Anisotropic Rabi model with a Stark term and a Kerr term: lowest level of a sector

A doublet (σz = ±1, σ₊ = σ₋† = |↑⟩⟨↓|) couples to an untruncated oscillator a. In units of a's quantum,
H = a†a + 0.1σz − 0.5σz a†a + 0.2a†²a² + 0.2(aσ₊ + a†σ₋) + 1.5(a†σ₊ + aσ₋).
Enclose the lowest energy E among the states that H connects to |0,↑⟩ (no quanta).

Bounds are rounded outwards (lower ones down, upper ones up). Gaps, misses and percentage errors come from the printed numbers.

aσ₋ annihilates |0,↑⟩, and a†σ₋ and a†σ₊ alternately generate |0,↑⟩, |1,↓⟩, |2,↑⟩, |3,↓⟩, |4,↑⟩, …. In this chain d(n) = ⟨n|H|n⟩ and β(n) = ⟨n−1|H|n⟩², counting sites from 0.
|2j,↑⟩: d(2j) = 2j + 0.1 − 0.5(2j) + 0.2(2j)(2j−1) = 0.8j² + 0.6j + 0.1, β(2j) = 2.25(2j).
|2j+1,↓⟩: d(2j+1) = (2j+1) − 0.1 + 0.5(2j+1) + 0.2(2j+1)(2j) = 0.8j² + 3.4j + 1.4, β(2j+1) = 0.04(2j+1).
Thus d = 0.1, 1.4, 1.5, 5.6, 4.5, 11.4, 9.1, 18.8, … and β = 0, 0.04, 4.5, 0.12, 9, 0.2, 13.5, 0.28, ….

For any weight q > 0, a link can lower the energy by at most qψ(n)² + (β/q)ψ(n−1)², by a completed square. So H ≥ diag R, with R(n) = d(n) − q(n) − β(n+1)/q(n+1) and q(0) = 0. The weights q(2j) = 2j and q(2j+1) = 0.1(2j+1) give
R(2j) = 0.8j² + 0.6j + 0.1 − 2j − 0.4 = 0.8j² − 1.4j − 0.3,
R(2j+1) = 0.8j² + 3.4j + 1.4 − 0.1(2j+1) − 2.25 = 0.8j² + 3.2j − 0.95.
So R = −0.3, −0.95, −0.9, 3.05, 0.1, … and E ≥ R(1) = −0.95.

Now keep sites 0 to 4 exact. For the tail, q(2j) = 1.25(2j) and q(2j+1) = 1.25(2j+1) give
R(2j) = 0.8j² + 0.6j + 0.1 − 1.25(2j) − 0.032 = 0.8j² − 1.9j + 0.068,
R(2j+1) = 0.8j² + 3.4j + 1.4 − 1.25(2j+1) − 1.8 = 0.8j² + 0.9j − 1.65.
Beyond site 4, R(n) ≥ R(6) = 1.568 ≥ x = −0.711, so there the pivots of H − x, eliminated inwards by p(n) = d(n) − x − β(n+1)/p(n+1), are at least q(n). From q(5) = 6.25, rounding down:
p(4): 5.211 − 0.2/6.25 → 5.179
p(3): 6.311 − 9/5.179 → 4.573
p(2): 2.211 − 0.12/4.573 → 2.184
p(1): 2.111 − 4.5/2.184 → 0.05
p(0): 0.811 − 0.04/0.05 → 0.011
All are positive, so E ≥ −0.711. The state ψ = (12, −50, 49, −4, 2) has Σψ² = 5065 and Σdψ² = 14.4 + 3500 + 3601.5 + 89.6 + 18 = 7223.5, and the links subtract 2(600√0.04 + 2450√4.5 + 196√0.12 + 8√9) ≥ 10818.2, so ⟨H⟩ ≤ (7223.5 − 10818.2)/5065 ≤ −0.709.

The coupling lowers the level by S = d(0) − E ≈ 0.810. Each row is a separate certificate, whose pivots keep more digits than the worked ones.
last site kept | lower (pivots) | upper (chain cut there) | gap/S | time
1 | −1.04 (tail) | 0.07 | 1.4 | 3 ms
2 | −0.713 | −0.697 | 0.020 | 3 ms
3 | −0.7102 | −0.7066 | 0.0044 | 4 ms
4 | −0.710028 | −0.709999 | 3.6e-5 | 3 ms
5 | −0.7100164 | −0.7100137 | 3.3e-6 | 3 ms
6 | −0.7100156682 | −0.7100156611 | 8.8e-9 | 3 ms
(tail): set by the least R further out.

The bound −0.95 misses by 30% of S, of which 23% is ⟨R⟩ − R(1) and 77% the dropped squares. Uncertified, ⟨a†a⟩ ≈ 1.45 and ⟨σz⟩ ≈ 5e-4.

Second-order perturbation theory about site 0 gives 0.1 − 0.04/1.3 ≈ 0.0692, which is too high by 96% of S. Fourth order adds (0.04/1.3²)(0.04/1.3 − 4.5/1.4) ≈ −0.0753, and the sum, −0.0061, is too high by 87% of S. Without the even links (rotating-wave approximation) the lowest level is in the pair |0,↑⟩, |1,↓⟩, at 0.75 − √(0.65² + 0.04) ≈ 0.0699, which is too high by 96% of S.

With the couplings scaled by λ, new round weights, and the miss and S taken from each row's upper bound:
λ | bound from the least R | E | its miss/S
0.25 | 0.097500 | [0.097730, 0.097731] | 10%
0.5 | 0.07500 | [0.08088, 0.08089] | 31%
1.5 | −2.125 | [−1.789, −1.788] | 18%
2 | −3.750 | [−2.887, −2.886] | 29%
3 | −7.03 | [−5.20, −5.19] | 35%